Levels of a linear potential with an exponential centre in two dimensions, bounded by its classical partition function

In the continuum in two dimensions, H = −∇² + V(r) (ħ = 1, mass ½), with V(r) = r + 8e^(−3r). Bound the lowest level E for |m| = 0, 1, 2, 3, 4, 7 and 8, from integrals of the Boltzmann factor e^(−tV). Errors, in brackets, are relative to the kinetic energy.

Bounds are rounded outwards (lower ones down, upper ones up). Errors come from the printed numbers, unless stated otherwise.

Dividing out r^|m| makes each of these levels a ground state in D = 2 + 2|m| dimensions. There the classical partition function is Z = cJ/t^(D/2), with J = ∫r^(D−1) e^(−tV) dr and c = 2^(1−D)/Γ(D/2). Golden–Thompson gives e^(−tE) ≤ Z for every t (Symanzik's bound). One can instead bound the kinetic energy by the density's entropy (log-Sobolev), and then use Gibbs' variational principle. That raises the bound to E ≥ (D ln(e/2) − ln Z)/t, which is exact for an oscillator. For comparison, Hardy's inequality gives E ≥ min[V + 0.25(D − 2)²/r²]. From above, ψ = e^(−tV/2) has the energy ⟨V⟩ + 0.25t²⟨V′²⟩, where V′ = 1 − 24e^(−3r). Integrals are enclosed in interval arithmetic, and errors are measured from the middle of a validated node count's interval.

For m = 0, D = 2, c = 1/2 and 2.3149 < E < 2.3150, with a kinetic energy near 0.388.
- Symanzik, at t = 3.1: J ≈ 0.01476 and ln Z ≈ −6.040, so E ≥ 1.948 (95%).
- Log-Sobolev, at t = 2.3: J ≈ 0.056749, so tE is at least about 0.6137 + 4.3952, and E ≥ 2.177 (36%). Numerically, Gibbs' step causes 69% of the unrounded error.
- The trial state, at t = 1.5: ⟨V⟩ ≈ 2.0361 and ⟨V′²⟩ ≈ 1.10082, so E ≤ 2.656 (88%).

The log-Sobolev bound in the other sectors:
|m| | c | t | J | ln Z | lower
1 | 1/8 | 2.3 | 0.15312 | −5.6218 | 2.977 (2.2%)
2 | 1/64 | 2.5 | 0.43695 | −7.7357 | 3.830 (1.4%)
3 | 1/768 | 2.6 | 2.3285 | −9.6206 | 4.644 (1.4%)
4 | 1/12288 | 2.8 | 12.087 | −12.0723 | 5.407 (1.3%)
7 | 1/165150720 | 3.2 | 10810 | −18.9393 | 7.452 (0.97%)
8 | 1/5284823040 | 3.3 | 165090 | −21.1192 | 8.073 (0.88%)

The other two lower bounds, the trial state's upper bound, and the true level with its uncertified kinetic energy:
|m| | Hardy | Symanzik | trial state | E between | ⟨T⟩
1 | 2.028 (113%) | 2.515 (56%) | 3.132 (16%) | 2.9960 and 2.9961 | 0.854
2 | 3.01 (68%) | 3.16 (56%) | 3.920 (5.9%) | 3.8471 and 3.8472 | 1.23
3 | 3.93 (48%) | 3.80 (56%) | 4.740 (4.8%) | 4.6658 and 4.6659 | 1.54
4 | 4.76 (37%) | 4.41 (56%) | 5.515 (4.6%) | 5.4311 and 5.4312 | 1.81
7 | 6.91 (23%) | 6.07 (56%) | 7.559 (3.3%) | 7.4760 and 7.4761 | 2.49
8 | 7.55 (20%) | 6.58 (56%) | 8.177 (3.0%) | 8.0966 and 8.0967 | 2.70

Hardy beats Symanzik for |m| = 3, 4, 7 and 8, but never beats log-Sobolev here.